Weighted clusters for the mixed-spin (1/2, 1) Heisenberg model on a bond-depleted simple cubic lattice, J = (0.5, 1, 1, 1)

Spins 1/2 (A, B and D sites) and 1 (C sites) sit on an infinite simple cubic lattice with 1/3 of its bonds removed. Its 3D cell has six sites (A, B1, B2, C1, C2, D), and B1(−1,0,0) is B1 shifted by (−1,0,0) cells. Each cell's twelve bonds form four symmetry classes:
class 1, J₁ = 0.5: A–B1, A–B1(−1,0,0), A–B2, A–B2(−1,0,0) (making one-dimensional strands)
class 2, J₂ = 1: C1–C2, C1–C2(−1,0,0) (making chains)
class 3, J₃ = 1: B1–C1, B1–C1(0,1,0), B2–C2(0,0,−1), B2–C2(0,1,−1) (making chains)
class 4, J₄ = 1: A–D, A–D(0,−1,0) (making chains)
H = Σ J Sᵢ·Sⱼ counts each bond once, with ħ = 1. Bound the ground-state energy per site, e.

Bounds are rounded outwards (lower ones down, upper ones up). Gaps and percentages come from the printed numbers.

Let c₁, c₂, c₃, c₄ be the means of ⟨S·S⟩ over each class. Then e = (1/3)c₁ + (1/3)c₂ + (2/3)c₃ + (1/3)c₄. Adding angular momenta shows c₁ + 2c₄ ≥ −5/4 on a three-arm star (A, B1, D, D(0,−1,0)), c₁ + 2c₃ ≥ −7/4 on a three-arm star (B1, A, C1, C1(0,1,0)) and 2c₂ + 2c₃ ≥ −4 on a four-arm star (C1, B1, B1(0,−1,0), C2, C2(−1,0,0)). Multiplying by 1/6, 1/6 and 1/6 and summing gives e ≥ −1.1667.

Any state bounds e from above. These repeat a unit along the given cell vectors, perhaps with commuting or disjoint gates on top, so that interval arithmetic can evaluate them on the infinite lattice.
optimized unit | repeated by | e ≤
twelve unentangled spins | (1,0,0) (1,0,−2) (0,1,0) | −0.8333
twelve spins with 24 commuting gates exp(−iθSᶻSᶻ), one a bond, in local axes | (1,0,0) (1,0,−2) (0,1,0) | −1.0029
two 12-site clusters | (1,1,0) (1,0,−2) (1,−1,0) | −0.9533
two 12-site clusters joined by three 4-site, three 3-site and one 2-site gate | (2,0,0) (1,0,−2) (0,1,0) | −1.0113

For Anderson's cluster bound, spread one cell's total couplings, 2 for c₁, 2 for c₂, 4 for c₃ and 2 for c₄, over the matching terms in a cluster, to make an operator W. Averaged over its symmetry copies, ⟨W⟩ = 6e in the ground state, so e ≥ λ/6 for its lowest eigenvalue λ. The weights can be tuned, and other terms added with weights that cancel over equivalent places, since neither changes that average. These are five of 38 clusters tried with tuned weights, each the best trade-off of bound and simplicity in its size range, except IV, picked as a weaker contrast:
I, a hexagon with three of its 14 neighbours: A, B1, C1, B1(0,−1,0), A(0,−1,0), D(0,−1,0), C2(−1,0,0), B1(−1,0,0), B1(−1,−1,0)
II, a class-3 bond with five of its six neighbours and two further sites: B1, C1, B1(0,−1,0), A, A(1,0,0), C2, C2(−1,0,0), D(0,−1,0), D(1,−1,0)
III, C1 with its four neighbours and six further sites: C1, B1, B1(0,−1,0), C2, C2(−1,0,0), A, A(1,0,0), A(0,−1,0), A(1,−1,0), D(0,−1,0), D(1,−1,0)
IV, a class-2 bond with four of its six neighbours and six further sites: C1, C2, B1, B1(0,−1,0), B2(0,0,1), B2(0,−1,1), A(1,0,0), A(0,0,1), A(1,−1,0), A(0,−1,1), D(1,−1,0), D(0,−1,1)
V, C1 with its four neighbours and eight further sites: C1, B1, B1(0,−1,0), C2, C2(−1,0,0), A, A(1,0,0), A(0,−1,0), A(1,−1,0), D(0,−1,0), D(1,−1,0), B2, B2(0,−1,0)

The table has certified lower bounds on e, with the number of free weights in brackets. The gap is from a row's best bound to the best trial state's energy, relative to that energy's magnitude, 1.0113.
cluster | sites | bonds by class | equal weights | tuned weights | added pair terms | added four-site terms | gap | seconds
I | 9 | 4+1+2+2 | −1.2577 | −1.2530 (1) | −1.2260 (5) | −1.2252 (53) | 21% | 0.5
II | 9 | 2+2+2+2 | −1.1999 | −1.1982 (1) | −1.1917 (3) | −1.1917 (23) | 18% | 0.3
III | 11 | 4+2+2+4 | −1.1597 | none free | none free | none free | 15% | 0.1
IV | 12 | 4+1+4+4 | −1.2514 | none free | none free | none free | 24% | 0.2
V | 13 | 8+2+2+4 | −1.1644 | −1.1542 (1) | −1.1538 (4) | not run | 14% | 3
On V, tuned weights close 6.7% of the gap from −1.1644 and added pair terms 0.26%. The 11 sites of III beat the 12 of IV by 0.0917.

Number the sites of III from 1 to 11. Equal weights put 0.5 for c₁ on 2–6, 2–7, 3–8, 3–9; 1 for c₂ on 1–4, 1–5; 2 for c₃ on 1–2, 1–3; 0.5 for c₄ on 6–10, 7–11, 8–10, 9–11. For total Sᶻ = 0, 1, 2, 3, 4, W's lowest levels are −6.9581, −6.9581, −6.7338, −6.3256, −5.5077, and no other sector goes below the least of them. Interval Cholesky factorization proves W ≥ −6.9582, so e ≥ −1.1597.

The best lower bound is the table's entry for V with added pair terms, whose certificate isn't printed. So −1.1538 ≤ e ≤ −1.0113, which is 0.1780 to 0.3205 below the unentangled state's −0.8333. Quantum Monte Carlo on 1152 sites at temperature 1/20 gives an uncertified −1.0301 ± 0.0002, 87% of the way from the lower bound to the upper.
uncertified mean | optimum of cluster V | best trial state | difference × coefficient in e
c₁ | −0.2520 | −0.2156 | 0.0121
c₂ | −1.1864 | −1.2102 | −0.0079
c₃ | −0.7680 | −0.6046 | 0.1089
c₄ | −0.4869 | −0.3990 | 0.0293
The last column adds up to 0.1424, which differs from cluster V's gap of 0.1425 owing to rounding.

Reusing cluster III, without added terms, at other values of J₄ gives these bounds, beside its uncertified means:
J₄ | e ≥ | c₁ | c₂ | c₃ | c₄
0.25 | −1.0438 | −0.32 | −1.21 | −0.75 | −0.40
0.5 | −1.0802 | −0.30 | −1.21 | −0.75 | −0.46
0.75 | −1.1195 | −0.29 | −1.20 | −0.76 | −0.48
1.25 | −1.2004 | −0.27 | −1.20 | −0.76 | −0.49
1.5 | −1.2414 | −0.27 | −1.20 | −0.76 | −0.49
2 | −1.3237 | −0.26 | −1.20 | −0.76 | −0.49
Used as a trial state at another J₄, the original ground state has energy e + ((1/3)c₄)(J₄ − 1), which can't be below that row's bound. Since e ≤ −1.0113, J₄ = 0.25 gives c₄ ≤ (−1.0438 + 1.0113)/(−0.25) ≤ 0.130.